Completing the square for a sextic single well

(a) A particle on the line has H = −d²/dx² + V with V = x⁶/4 − x³ − x²/2 − x/4 (ħ²/2m = 1). E₀ is its lowest energy. Bound E₀ from below by factorizing H, and from above by a trial state.
(b) As in (a), with V = x⁶ − x³ − x²/2 − x/4.
(c) As in (a), with V = 4x⁶ − x³ − x²/2 − x/4.

Bounds are rounded outwards (lower ones down, upper ones up). Gaps, and the percentages by which bounds miss, come from the rounded numbers as printed.

(a) For real W(x), integrating ‖ψ′ + Wψ‖² by parts gives H = A†A + U, with A = d/dx + W and U = V + W′ − W². As A†A ≥ 0, E₀ ≥ inf U, and a number lies under U if the difference can be written with no negative term.

With W = ax³, U = (1/4 − a²)x⁶ − x³ + (3a − 1/2)x² − x/4, and inf U is largest near a = 0.344. For W = x³/4,
  W′ = 3x²/4 and W² = x⁶/16
  U = 3x⁶/16 − x³ + x²/4 − x/4
  U + 5/4 = 3x⁶/16 − x³ + x²/4 − x/4 + 5/4 = (x − 4/3)²[(3/16)x²(x + 4/3)² + (2/3)(x + 7/12)² + 895/6192] + (361/2064)(x − 314/171)² ≥ 0
so E₀ ≥ −5/4 = −1.25.

With W = bx³ + a, U = (1/4 − b²)x⁶ − (2ab + 1)x³ + (3b − 1/2)x² − x/4 − a², and inf U is largest near a = −0.422 and b = 0.459. For W = 23x³/50 − 11/25,
  W′ = 69x²/50 and W² = 529x⁶/2500 − 253x³/625 + 121/625
  U = 24x⁶/625 − 372x³/625 + 22x²/25 − x/4 − 121/625
  U + 9/40 = (x − 3/2)²[(24/625)x²(x + 3/2)² + (108/625)(x − 2/9)² + 121/195000] + (3721/65000)(x − 53/122)² ≥ 0
so E₀ ≥ −9/40 > −0.23.

Upper bound. The mean energy of any trial state is at least E₀. Take ψ = φ = e^(−5(x − 1)²/4), so that ψ′/φ = 5/2 − 5x/2. Averaging over the normalized φ², x is Gaussian with mean 1 and variance 1/5, so ⟨x⟩ = 1, ⟨x²⟩ = 6/5, ⟨x³⟩ = 8/5 and ⟨x⁶⟩ = 148/25. Then
  kinetic = ⟨25x²/4 − 25x/2 + 25/4⟩ = 15/2 − 25/2 + 25/4 = 5/4
  potential = ⟨x⁶/4 − x³ − x²/2 − x/4⟩ = 37/25 − 8/5 − 3/5 − 1/4 = −97/100
and E₀ ≤ 5/4 − 97/100 = 7/25 = 0.28.

So −0.23 ≤ E₀ ≤ 0.28, a gap of 24% of the zero-point energy (2.16). Numerically (uncertified) E₀ ≈ −0.041. On the same scale the lower bounds −1.25 and −0.23 miss it by 56% and 8.8%, and the upper by 15%. In the numerical state, and for the last W, ⟨A†A⟩ makes up 22% of E₀ + 9/40 and ⟨U + 9/40⟩ the other 78%.

(b) With W = ax³, U = (1 − a²)x⁶ − x³ + (3a − 1/2)x² − x/4, and inf U is largest near a = 0.996. For W = x³/2,
  W′ = 3x²/2 and W² = x⁶/4
  U = 3x⁶/4 − x³ + x² − x/4
  U + 1/30 = 3x⁶/4 − x³ + x² − x/4 + 1/30 = (15/32)(x − 4/15)² + x²(x − 2/3)²[(3/4)(x + 2/3)² + 14/33] + (8/33)x²(x − 43/48)² ≥ 0
so E₀ ≥ −1/30 > −0.04.

With W = bx³ + ax, U = (1 − b²)x⁶ − 2abx⁴ − x³ + (−a² + 3b − 1/2)x² − x/4 + a, and inf U is largest near a = 0.471 and b = 0.735. For W = 7x³/10 + x/2,
  W′ = 21x²/10 + 1/2 and W² = 49x⁶/100 + 7x⁴/10 + x²/4
  U = 51x⁶/100 − 7x⁴/10 − x³ + 27x²/20 − x/4 + 1/2
  U − 3/8 = (1/8)(x − 1)² + (51/100)x²(x² − 6/5)² + (131/250)x²(x − 125/131)² + 8843x²/655000 ≥ 0
so E₀ ≥ 3/8 > 0.37.

Upper bound. Take ψ = φ = e^(−(x − 1/4)²), so that ψ′/φ = 1/2 − 2x. Averaging over the normalized φ², x is Gaussian with mean 1/4 and variance 1/4, so ⟨x⟩ = 1/4, ⟨x²⟩ = 5/16, ⟨x³⟩ = 13/64 and ⟨x⁶⟩ = 1741/4096. Then
  kinetic = ⟨4x² − 2x + 1/4⟩ = 5/4 − 1/2 + 1/4 = 1
  potential = ⟨x⁶ − x³ − x²/2 − x/4⟩ = 1741/4096 − 13/64 − 5/32 − 1/16 = 13/4096
and E₀ ≤ 1 + 13/4096 = 4109/4096 < 1.01.

So 0.37 ≤ E₀ ≤ 1.01, a gap of 38% of the zero-point energy (1.68). Numerically (uncertified) E₀ ≈ 0.856. On the same scale the lower bounds −0.04 and 0.37 miss it by 53% and 29%, and the upper by 9.2%. In the numerical state, and for the last W, ⟨A†A⟩ makes up 25% of E₀ − 3/8 and ⟨U − 3/8⟩ the other 75%.

(c) With W = ax, U = 4x⁶ − x³ − (a² + 1/2)x² − x/4 + a, and inf U is largest near a = 1.04. For W = x/2,
  W′ = 1/2 and W² = x²/4
  U = 4x⁶ − x³ − 3x²/4 − x/4 + 1/2
  U + 401/2916 = 4x⁶ − x³ − 3x²/4 − x/4 + 1859/2916 = (x − 2/3)²[4x²(x + 2/3)² + (32/9)(x + 101/192)² + 173/384] + 187x²/432 ≥ 0
so E₀ ≥ −401/2916 > −0.14.

With W = bx³ + ax, U = (4 − b²)x⁶ − 2abx⁴ − x³ + (−a² + 3b − 1/2)x² − x/4 + a, and inf U is largest near a = 1.15 and b = 1.29. For W = 5x³/4 + 9x/8,
  W′ = 15x²/4 + 9/8 and W² = 25x⁶/16 + 45x⁴/16 + 81x²/64
  U = 39x⁶/16 − 45x⁴/16 − x³ + 127x²/64 − x/4 + 9/8
  U − 27/25 = (25/72)(x − 9/25)² + (39/16)x²(x² − 7/10)² + (3/5)x²(x − 5/6)² + 47x²/1800 ≥ 0
so E₀ ≥ 27/25 = 1.08.

Upper bound. Take ψ = φ = e^(−5x²/4), so that ψ′/φ = −5x/2. Averaging over the normalized φ², x is Gaussian with mean 0 and variance 1/5, so ⟨x⟩ = 0, ⟨x²⟩ = 1/5, ⟨x³⟩ = 0 and ⟨x⁶⟩ = 3/25. Then
  kinetic = ⟨25x²/4⟩ = 5/4
  potential = ⟨4x⁶ − x³ − x²/2 − x/4⟩ = 12/25 − 1/10 = 19/50
and E₀ ≤ 5/4 + 19/50 = 163/100 = 1.63.

So 1.08 ≤ E₀ ≤ 1.63, a gap of 30% of the zero-point energy (1.83). Numerically (uncertified) E₀ ≈ 1.474. On the same scale the lower bounds −0.14 and 1.08 miss it by 88% and 22%, and the upper by 8.5%. In the numerical state, and for the last W, ⟨A†A⟩ makes up 15% of E₀ − 27/25 and ⟨U − 27/25⟩ the other 85%.